Conserved strings in an Ising model with transverse fields on some sites on a graph of six sites and eight bonds

Each site has a spin ½ with Pauli matrices X, Y, Z, and a string is a product of these. Find the lowest eigenvalue E₀, and the next, of
  (a) H = 2Z₁Z₂ + 2Z₁Z₃ + 4Z₂Z₃ + 2Z₂Z₄ + 2Z₃Z₄ + 4Z₄Z₅ + 4Z₄Z₆ + 4Z₅Z₆ − 3X₃
  (b) H = Z₁Z₂ + Z₁Z₃ + 2Z₂Z₃ + 2Z₂Z₄ + 2Z₃Z₄ + 2Z₄Z₅ + 4Z₄Z₆ + Z₅Z₆ − 4X₃
  (c) H = Z₁Z₂ + Z₁Z₃ + 2Z₂Z₃ + Z₂Z₄ + Z₃Z₄ + 4Z₄Z₅ + 4Z₄Z₆ + Z₅Z₆ − X₃

Lower bounds are rounded down. Percentages come from the rounded numbers as printed.

(a) A sum Σ aP of mutually anticommuting strings squares to Σ a², so it is at least −√(Σ a²). Splitting the terms into such groups,
  −3X₃ + 4Z₂Z₃ ≥ −√(9 + 16) = −5
  2Z₁Z₂ + 2Z₁Z₃ + 2Z₂Z₄ + 2Z₃Z₄ + 4Z₄Z₅ + 4Z₄Z₆ + 4Z₅Z₆ ≥ −20 (term by term)
and E₀ ≥ −25.

The independent strings q₁ = Z₁Z₂, q₂ = Z₁Z₄, q₃ = Z₄Z₅ and q₄ = Z₄Z₆ commute with each other and with every term, so each can be set to ±1. Since Z₂Z₃ = q₁·Z₁Z₃, Z₃Z₄ = q₂·Z₁Z₃, Z₁Z₂ = q₁, Z₂Z₄ = q₁q₂, Z₄Z₅ = q₃, Z₄Z₆ = q₄, Z₅Z₆ = q₃q₄,
  H = 2q₁ + 2q₁q₂ + 4q₃ + 4q₄ + 4q₃q₄ + (2 + 4q₁ + 2q₂)Z₁Z₃ − 3X₃.
Here Z₁Z₃ and X₃ anticommute. In a sector their sum is traceless, and gives a square root with either sign.

Each row is a sector. Its lowest level is the constant, if any, minus the length of each vector of coefficients.
q₁ q₂ q₃ q₄ | constant | coefficients of Z₁Z₃, X₃ | lowest level
+ + + + | 16 | (8, −3) | 16 − √73 ≈ 7.456
+ + + − | 0 | (8, −3) | −√73 ≈ −8.544
+ + − + | 0 | (8, −3) | −√73 ≈ −8.544
+ + − − | 0 | (8, −3) | −√73 ≈ −8.544
+ − + + | 12 | (4, −3) | 7
+ − + − | −4 | (4, −3) | −9
+ − − + | −4 | (4, −3) | −9
+ − − − | −4 | (4, −3) | −9
− + + + | 8 | (0, −3) | 5
− + + − | −8 | (0, −3) | −11
− + − + | −8 | (0, −3) | −11
− + − − | −8 | (0, −3) | −11
− − + + | 12 | (−4, −3) | 7
− − + − | −4 | (−4, −3) | −9
− − − + | −4 | (−4, −3) | −9
− − − − | −4 | (−4, −3) | −9

Each choice of the q's and of the roots' signs holds two states. So E₀ = −11, with six states. The next level is −9, and the gap is 2. The first bound was 127% too low.

(b) Grouping the terms,
  −4X₃ + 2Z₂Z₃ ≥ −√(16 + 4) = −2√5
  Z₁Z₂ + Z₁Z₃ + 2Z₂Z₄ + 2Z₃Z₄ + 2Z₄Z₅ + 4Z₄Z₆ + Z₅Z₆ ≥ −13 (term by term)
and E₀ ≥ −13 − 2√5 ≥ −17.4722.

As before,
  H = q₁ + 2q₁q₂ + 2q₃ + 4q₄ + q₃q₄ + (1 + 2q₁ + 2q₂)Z₁Z₃ − 4X₃.

q₁ q₂ q₃ q₄ | constant | coefficients of Z₁Z₃, X₃ | lowest level
+ + + + | 10 | (5, −4) | 10 − √41 ≈ 3.597
+ + + − | 0 | (5, −4) | −√41 ≈ −6.403
+ + − + | 4 | (5, −4) | 4 − √41 ≈ −2.403
+ + − − | −2 | (5, −4) | −2 − √41 ≈ −8.403
+ − + + | 6 | (1, −4) | 6 − √17 ≈ 1.877
+ − + − | −4 | (1, −4) | −4 − √17 ≈ −8.123
+ − − + | 0 | (1, −4) | −√17 ≈ −4.123
+ − − − | −6 | (1, −4) | −6 − √17 ≈ −10.123
− + + + | 4 | (1, −4) | 4 − √17 ≈ −0.123
− + + − | −6 | (1, −4) | −6 − √17 ≈ −10.123
− + − + | −2 | (1, −4) | −2 − √17 ≈ −6.123
− + − − | −8 | (1, −4) | −8 − √17 ≈ −12.123
− − + + | 8 | (−3, −4) | 3
− − + − | −2 | (−3, −4) | −7
− − − + | 2 | (−3, −4) | −3
− − − − | −4 | (−3, −4) | −9

Each choice of the q's and of the roots' signs holds two states. So E₀ = −8 − √17 ≈ −12.1231, with two states. The next level is −6 − √17, and the gap is 2. The first bound was 44% too low.

(c) Grouping the terms,
  −X₃ + 2Z₂Z₃ ≥ −√(1 + 4) = −√5
  Z₁Z₂ + Z₁Z₃ + Z₂Z₄ + Z₃Z₄ + 4Z₄Z₅ + 4Z₄Z₆ + Z₅Z₆ ≥ −13 (term by term)
and E₀ ≥ −13 − √5 ≥ −15.2361.

As before,
  H = q₁ + q₁q₂ + 4q₃ + 4q₄ + q₃q₄ + (1 + 2q₁ + q₂)Z₁Z₃ − X₃.

q₁ q₂ q₃ q₄ | constant | coefficients of Z₁Z₃, X₃ | lowest level
+ + + + | 11 | (4, −1) | 11 − √17 ≈ 6.877
+ + + − | 1 | (4, −1) | 1 − √17 ≈ −3.123
+ + − + | 1 | (4, −1) | 1 − √17 ≈ −3.123
+ + − − | −5 | (4, −1) | −5 − √17 ≈ −9.123
+ − + + | 9 | (2, −1) | 9 − √5 ≈ 6.764
+ − + − | −1 | (2, −1) | −1 − √5 ≈ −3.236
+ − − + | −1 | (2, −1) | −1 − √5 ≈ −3.236
+ − − − | −7 | (2, −1) | −7 − √5 ≈ −9.236
− + + + | 7 | (0, −1) | 6
− + + − | −3 | (0, −1) | −4
− + − + | −3 | (0, −1) | −4
− + − − | −9 | (0, −1) | −10
− − + + | 9 | (−2, −1) | 9 − √5 ≈ 6.764
− − + − | −1 | (−2, −1) | −1 − √5 ≈ −3.236
− − − + | −1 | (−2, −1) | −1 − √5 ≈ −3.236
− − − − | −7 | (−2, −1) | −7 − √5 ≈ −9.236

Each choice of the q's and of the roots' signs holds two states. So E₀ = −10, with two states. The next level is −7 − √5, and the gap is 3 − √5 ≈ 0.7639. The first bound was 52% too low.